Can H₆⁵⁺ as a trigonal antiprism hold together at any size?

Nuclei 1–3 (charge 1) are at height z = 0.4a, 0.6a from the z axis, at azimuths 0°, 120° and 240°; nuclei 4–6 (charge 1) are at height z = −0.4a, 0.6a from the z axis, at azimuths 60°, 180° and 300°. They are held fixed. An electron in ℝ³, at distances r₁, …, r₆ from them, has H = −½Δ − 1/r₁ − … − 1/r₆ in atomic units. Does its ground energy E(a), plus the nuclear repulsion, ever fall below hydrogen's −0.5? If the charges are multiplied by t, below which t* does some size fall under the scaled atom's −0.5t²?

Bounds are rounded outwards (lower ones down, upper ones up), with coefficients of −1/a² rounded up and sizes after "up to" rounded down. The gap comes from the printed bounds.

The point group D₃d makes all 6 sites equivalent. The repulsion is u/a with u = 6/1 + 6/1.04 + 3/1.44, which with exact distances is between 13.8 and 13.9. So H₆⁵⁺ can be bound only where B = a(−0.5 − E) exceeds u.

Large a. For any vector field F, ‖∇ψ + Fψ‖² ≥ 0 shows that E is above the least value of W = potential + ½div F − ½F². Take F radial, of size Z(1 − r²/(0.5a)²), within 0.5a of each nucleus Z, and zero elsewhere. There the other charges Z′, at distances xa, attract by at most Φ/a + Gr/a², with Φ = Σ Z′/x and G = Σ Z′/(x(x − 0.5)). So W ≥ −Z²/2 − Φ/a − Gr/a² + (Z²r²/2 − 2Zr)/(0.5a)². Minimizing over r leaves −Z²/2 − Φ/a − (2 + 0.25G/Z)²/(0.5a²). Outside, W is harmonic, and it jumps up on leaving a sphere, so it is no lower. With exact distances and Φ and G rounded up, E is above this:
site 1: Φ = 2/1 + 2/1.04 + 1/1.44 ≈ 4.62 and G = 2/(1×0.5) + 2/(1.04×0.539) + 1/(1.44×0.942) ≈ 8.31, giving −0.5 − 4.62/a − 33.3/a².

Small a. E rises with a (Lieb–Simon) from the united atom's −18, so B ≤ u up to a = 13.8/17.5 ≥ 0.78. Birman–Schwinger floors carry that on. They keep 2 shells of Sturmians a site, and overstate the attraction by giving all later shells the next one's strength, 1/3:
E(0.78) ≥ −6.78 covers a ≤ 13.8/6.28, so up to 2.1.
E(2.1) ≥ −3.79 covers a ≤ 13.8/3.29, so up to 4.1.
From 4.1 on, the large-a formula gives B ≤ 12.8 ≤ 13.8. So no size of this H₆⁵⁺ is bound. With 1 shell the steps only get to 2.4. It takes 2 steps with 2 shells (20 ms) and 2 steps with 3 shells (20 ms).

Charges times t, at size a/t, have t² times the energy and t³ times the repulsion, so t* = sup B/u. (Below it the cluster beats one atom and bare nuclei, though it may still break up in other ways.) The floors below use 17 shells, or where starred Neumann bracketing with a sphere around each nucleus. Between rows E rises, and a²E lies above its chord, being a minimum of functions linear in a. That gives a ceiling on B throughout the stretch from the row before. The last column, from Gaussians, is uncertified.
a | E ≥ | B ≤ | B ≤, throughout | B ≈
0.5 | −8.805 | 4.16 | 4.41 | 4.15
1 | −5.647 | 5.15 | 5.15 | 5.15
1.5 | −4.184 | 5.53 | 5.53 | 5.52
2 | −3.335 | 5.67 | 5.67 | 5.67
2.5 | −2.781 | 5.71 | 5.71 | 5.70
3 | −2.390 | 5.67 | 5.71 | 5.67
4 | −1.877 | 5.51 | 5.67 | 5.50
5 | −1.558 | 5.29 | 5.51 | 5.28
6 | −1.348 | 5.09 | 5.29 | 5.06
8 | −1.108 | 4.87 | 5.09 | 4.76
10 | −0.9894 | 4.90 | 4.94 | 4.66
12 | −0.9220 | 5.07 | 5.07 | 4.63
15 | −0.8652 | 5.48 | 5.48 | 4.62
20 | −0.8090* | 6.18 | 6.19 | 4.62
25 | −0.7346* | 5.87 | 6.21 | 4.62
Beyond 25, the large-a formula gives B ≤ 5.96. At a = 2.5 a Sturmian trial function has E ≤ −2.778, so B reaches 5.69. The ceiling 6.21 comes from 20 ≤ a ≤ 25, where B is really about 4.62, so most of the slack there is in the floors. So 5.69/13.9 ≤ t* ≤ 6.21/13.8, or t* is in [0.409, 0.450], a gap of 10% of the lower end.